Rydberg blockade on a cuboctahedron with capped squares, at detuning Δ = 1.5

Among 18 atoms, the blockaded pairs are the path 1–2–…–18, 1–6, 1–13, 1–17, 2–4, 2–6, 2–16, 2–17, 3–9, 3–16, 4–6, 4–8, 4–9, 5–7, 5–8, 6–13, 7–11, 7–12, 7–13, 8–10, 8–11, 9–15, 9–16, 10–15, 11–14, 11–15, 12–14, 13–17, 14–17, 14–18, 15–18, 16–18. No such pair may be doubly excited. In units of half the Rabi frequency, H = −Σ σˣᵢ − Δk on the allowed configurations, where k counts excited atoms and Δ = 1.5. Bound the lowest energy E₀.

Bounds, including those on Hψ/ψ, ⟨k⟩ and the cliques' levels, are rounded outwards (lower ones down, upper ones up). Widths come from the printed bounds.

Keeping the blockade only inside the cliques {1,13,17}, {2,3,16}, {4,5,6}, {7,11,12}, {8,9,10}, {14,15,18} enlarges the space, which can only lower the energy. Each clique is then a superatom whose drive grows as √size, with lowest level −(1.5 + √(2.25 + 4×3))/2 > −2.638, so E₀ ≥ −6×2.638 = −15.828.

Off-diagonal elements are ≤ 0, so E₀ ≥ min Hψ/ψ for any ψ > 0 (Barta). The N(k) configurations with k excitations leave at most F(k) atoms free to be excited. Take ψ = 0.88ᵏ. Then Hψ/ψ (last column) is lowest for an excited set that leaves the most free:
k | N | such a set | its free atoms | F | −k/0.88 − 1.5k − 0.88F ≥
0 | 1 | {} | {1…18} | 18 | −15.84
1 | 18 | {1} | {3,4,5,7…12,14,15,16,18} | 13 | −14.08
2 | 105 | {1,3} | {5,7,8,10,11,12,14,15,18} | 9 | −13.2
3 | 232 | {1,3,5} | {10,11,12,14,15,18} | 6 | −13.19
4 | 186 | {1,3,5,10} | {12,14,18} | 3 | −13.19
5 | 48 | {1,3,5,10,12} | {18} | 1 | −14.07
6 | 4 | {1,3,5,10,12,18} | {} | 0 | −15.82
So this ψ gives E₀ ≥ −15.84. From above, ψ = 1.1ᵏ weights the rows by N×1.21ᵏ ≈ 1, 21.8, 154, 411, 399, 124, 12.6. The unrounded weights give ⟨k⟩ ≥ 3.431, so E₀ ≤ −(1.5 + 2/1.1)⟨k⟩ ≤ −11.38.

Now let ψ be any function of k. Barta gives E₀ ≥ −13.49 if every ratio r(k) = ψ(k+1)/ψ(k) has F(k)r(k) ≤ 13.49 − 1.5k − k/r(k−1). Rounding each down:
  r(0) = 13.49/18 → 0.749
  r(1) = (13.49 − 1.5 − 1/0.749)/13 → 0.819
  r(2) = (13.49 − 3 − 2/0.819)/9 → 0.894
  r(3) = (13.49 − 4.5 − 3/0.894)/6 → 0.939
  r(4) = (13.49 − 6 − 4/0.939)/3 → 1.076
  r(5) = (13.49 − 7.5 − 5/1.076)/1 → 1.343
and finally 13.49 − 9 − 6/1.343 ≈ 0.022 ≥ 0. This is a tridiagonal eigenproblem with squared off-diagonals (k+1)F(k) = 18, 26, 27, 24, 15, 6. Rayleigh's upper bound replaces F(k) by its mean (k+1)N(k+1)/N(k), giving 18, 2²×105/18 ≈ 23.3, 3²×232/105 ≈ 19.9, 4²×186/232 ≈ 12.8, 5²×48/186 ≈ 6.45, 6²×4/48 ≈ 3.00.

Barta's and Rayleigh's bounds, each optimized separately, with parameters counted after symmetry and widths relative to the 3.35 that driving provably gains below −9:
  ψ(k), from the two tridiagonal eigenvalues (6 parameters): [−13.4873, −11.6121], 56%
  a factor per excited atom (2 parameters): [−15.8248, −12.2678], 106%
  × a function of k (7 parameters): [−13.4716, −12.2831], 35%
  × a factor per free atom (9 parameters): [−12.7978, −12.3093], 15%
  × second-neighbour pair factors (12 parameters): [−12.7308, −12.3115], 13%
  eigenvector (all 594 configurations): [−12.3501, −12.3500]

Elsewhere ψ(k) gives [−3.63, −3.47] at Δ = −4, [−8.84, −7.72] at Δ = 0, [−15.53, −13.73] at Δ = 2 and [−120.31, −120.15] at Δ = 20. For large Δ the ends approach −6Δ − 6/Δ and −6Δ − 3.00/Δ.